The third gap of the optical superlattice cos 4x − 1.5 cos 6x

An atom on the infinite line has H = −d²/dx² + V with V = cos 4x − 1.5 cos 6x, of period π, in recoil units. Bound the gap between bands 3 and 4.

Bounds are rounded outwards (lower ones down, upper ones up). Percentages, and bounds on the gap for this V, come from the printed numbers.

V is even, so by Floquet theory gap n lies between the levels aₙ and bₙ that grow out of cos nx and sin nx. Here they are a₃ and b₃, of antiperiod π. Subdividing the period proves V ≥ v = −2.1, against −2.5 from the amplitudes alone.

a₃ is the second level among cos x, cos 3x, cos 5x, …, where
V cos x = 0.5 cos 3x − 0.25 cos 5x − 0.75 cos 7x
V cos 3x = 0.5 cos x − 0.75 cos 3x + 0.5 cos 7x − 0.75 cos 9x
V cos 5x = −0.25 cos x + 0.5 cos 9x − 0.75 cos 11x
Twice the mean of f(H − E)g, for f and g up to cos 5x, is the matrix

  [1 − E, 0.5, −0.25]
  [0.5, 8.25 − E, 0]
  [−0.25, 0, 25 − E]

At E = 8.285 its pivots in Gaussian elimination (exact in sign) are −7.29, −0.000683 and 17.2. As two are negative, min–max gives a₃ < 8.285. On the omitted waves H − E ≥ q² + v − E, where q ≥ 7 is the wave number. So the Schur complement is at least the matrix minus Σ uuᵀ/(q² + v − E), with u each wave's column of couplings. For the lower bound take E = 8.271:

omitted | u | denominator
cos 7x | (−0.75, 0.5, 0) | 49 − 2.1 − 8.271 = 38.629
cos 9x | (0, −0.75, 0.5) | 81 − 2.1 − 8.271 = 70.629
cos 11x | (0, 0, −0.75) | 121 − 2.1 − 8.271 = 110.629

The entries that change are
(1, 1): −7.271 − 0.5625/38.629 ≈ −7.285562
(1, 2): 0.5 + 0.375/38.629 ≈ 0.509708
(2, 2): −0.021 − 0.25/38.629 − 0.5625/70.629 ≈ −0.035436
(2, 3): 0 + 0.375/70.629 ≈ 0.005309
(3, 3): 16.729 − 0.25/70.629 − 0.5625/110.629 ≈ 16.720376

The pivots become −7.29, 0.000224 and 16.1. As only one is negative, a₃ ≥ 8.271.

b₃ is the second level among sin x, sin 3x, sin 5x, …, where
V sin x = −0.5 sin 3x + 1.25 sin 5x − 0.75 sin 7x
V sin 3x = −0.5 sin x + 0.75 sin 3x + 0.5 sin 7x − 0.75 sin 9x
V sin 5x = 1.25 sin x + 0.5 sin 9x − 0.75 sin 11x
Up to sin 5x the matrix is

  [1 − E, −0.5, 1.25]
  [−0.5, 9.75 − E, 0]
  [1.25, 0, 25 − E]

At E = 9.779 its pivots are −8.78, −0.000523 and 25.1. As two are negative, b₃ < 9.779. For the lower bound take E = 9.762:

omitted | u | denominator
sin 7x | (−0.75, 0.5, 0) | 49 − 2.1 − 9.762 = 37.138
sin 9x | (0, −0.75, 0.5) | 81 − 2.1 − 9.762 = 69.138
sin 11x | (0, 0, −0.75) | 121 − 2.1 − 9.762 = 109.138

The entries that change are
(1, 1): −8.762 − 0.5625/37.138 ≈ −8.7771462
(1, 2): −0.5 + 0.375/37.138 ≈ −0.4899025
(2, 2): −0.012 − 0.25/37.138 − 0.5625/69.138 ≈ −0.0268676
(2, 3): 0 + 0.375/69.138 ≈ 0.0054239
(3, 3): 15.238 − 0.25/69.138 − 0.5625/109.138 ≈ 15.2292300

The pivots become −8.78, 0.000477 and 6.72. As only one is negative, b₃ ≥ 9.762.

So 1.477 ≤ b₃ − a₃ ≤ 1.508. With other numbers of waves in each sector:

waves | a₃ | b₃ | uncertainty/gap | time
2 | [8.271, 8.285] | [9.762, 9.779] | 2.1% | 2 ms
3 | [8.271, 8.285] | [9.762, 9.779] | 2.1% | 2 ms
4 | [8.2714, 8.2794] | [9.7626, 9.7707] | 1.1% | 2 ms
5 | [8.2717067, 8.2717085] | [9.7628633, 9.7628662] | 0.00032% | 2 ms

The gap therefore lies in [1.4911548, 1.4911595].

Perturbatively, a₃ − b₃ is about twice the amplitude for scattering from wave number −3 to 3. Keeping only forward steps:
−3 → 3: −0.75
Twice that is about −1.50, which is 1.01 times the true value.

Changing one amplitude:

amplitude of cos 6x | a₃ − b₃
1.5 | [1.49, 1.50]
0 | 0, as the period shortens
−0.75 | [−0.746, −0.745]
−1.5 | [−1.50, −1.49]
−3 | [−2.99, −2.98]
−4.5 | [−4.47, −4.46]